A stack of four layers of electrons and holes

Fermions with the Coulomb interaction fill parallel planes, each with density 1/(πr_s²) and a neutralizing background in that plane, with no tunnelling. In Hartree units, we bound the ground-state energy per particle, ε, for d = 5, 8 and 30.

Layer | Height z | Charge | r_s | Flavours | Principal masses
1 | 0 | −1 | 15 | 6 | 0.5, 2
2 | d | 1 | 15 | 1 | 1
3 | 2d | 1 | 10 | 1 | 0.5, 1
4 | 4d | 1 | 10 | 6 | 1, 4

Bounds on ε are rounded outwards (lower ones down, upper ones up). Gaps and the trial's gain come from the printed numbers.

A layer with ν flavours has kinetic energy at least t = 1/(ν m r_s²), and its Fermi sea has the exchange energy −8/(3π√ν r_s), with m the masses' geometric mean and exchange reduced by the ellipse. From above, each layer is independently a sea, a polarized sea or a crystal (a polarized determinant of Gaussians on a triangular lattice). Let x be its share of the particles.

Layer | Share x | t | Exchange | Best state | Kinetic | Potential
1 | 4/26 | 0.000741 | −0.0224 | crystal | 0.00962 | −0.06495
2 | 4/26 | 0.00444 | −0.0566 | crystal | 0.00890 | −0.06627
3 | 9/26 | 0.01414 | −0.0842 | crystal | 0.01902 | −0.09182
4 | 9/26 | 0.000833 | −0.0336 | crystal | 0.01252 | −0.09940
So Σxt = 0.00598 and ε ≤ −0.0726.

From below (Onsager, Lieb–Narnhofer), smear each charge of layer i, and its background, over a ball of radius Rᵢ, and let zᵢⱼ be the layers' distances. By Newton's theorem that can only lower repulsion, and leaves attraction alone if Rᵢ + Rⱼ ≤ zᵢⱼ. The smeared energy is positive, once the self-energies 3x/(5R) are added. A sheet's potential is −2πn|z|, so unsmearing the backgrounds costs xᵢ⟨|zᵢⱼ + h − h′| − zᵢⱼ⟩/r_s,j² for each ordered pair of layers, h and h′ being heights in their balls. Within a layer that's 18xR/(35r_s²). For hollow shells 3/5 and 18/35 become 1/2 and 2/3.

d = 5 | 1 | 2 | 3 | 4
R | 2.5 | 2.5 | 7.5 | 9.9
R/r_s | 0.17 | 0.17 | 0.75 | 0.99
self-energy | 0.03692 | 0.03692 | 0.02769 | 0.02098
own background | 0.00088 | 0.00088 | 0.01335 | 0.01762
Opposite charges about touch for 1–2 (2.5 + 2.5 ≤ 5) and 1–3 (2.5 + 7.5 ≤ 10). The overlap 3–4 (7.5 + 9.9 > 10) costs 0.00076 and 2–3 (2.5 + 7.5 > 5) costs 0.00060. So ε ≥ 0.00598 − 0.12251 − 0.03273 − 0.00136, which certifies −0.1507.

d = 8 | 1 | 2 | 3 | 4
R | 4 | 4 | 10.1 | 10.7
R/r_s | 0.27 | 0.27 | 1.0 | 1.1
self-energy | 0.02308 | 0.02308 | 0.02056 | 0.01941
own background | 0.00141 | 0.00141 | 0.01798 | 0.01905
Opposite charges about touch for 1–2 (4 + 4 ≤ 8). The overlap 2–3 (4 + 10.1 > 8) costs 0.00040 and 3–4 (10.1 + 10.7 > 16) costs 0.00005. So ε ≥ 0.00598 − 0.08613 − 0.03985 − 0.00045, which certifies −0.1205.

d = 30 | 1 | 2 | 3 | 4
R | 15 | 15 | 10.8 | 10.8
R/r_s | 1.0 | 1.0 | 1.1 | 1.1
self-energy | 0.00615 | 0.00615 | 0.01923 | 0.01923
own background | 0.00527 | 0.00527 | 0.01923 | 0.01923
Opposite charges about touch for 1–2 (15 + 15 ≤ 30). No two layers' balls overlap. So ε ≥ 0.00598 − 0.05076 − 0.04900, which certifies −0.0938.

ε ≥ | d = 5 | d = 8 | d = 30
equal shells | −0.2079 (R = 2.5) | −0.1412 (R = 4) | −0.0992 (R = 9.5)
unequal shells | −0.1415 | −0.1168 | −0.0977
unequal balls | −0.1507 | −0.1205 | −0.0938
best gap/0.0786, the trial's gain over Σxt | 88% | 56% | 27%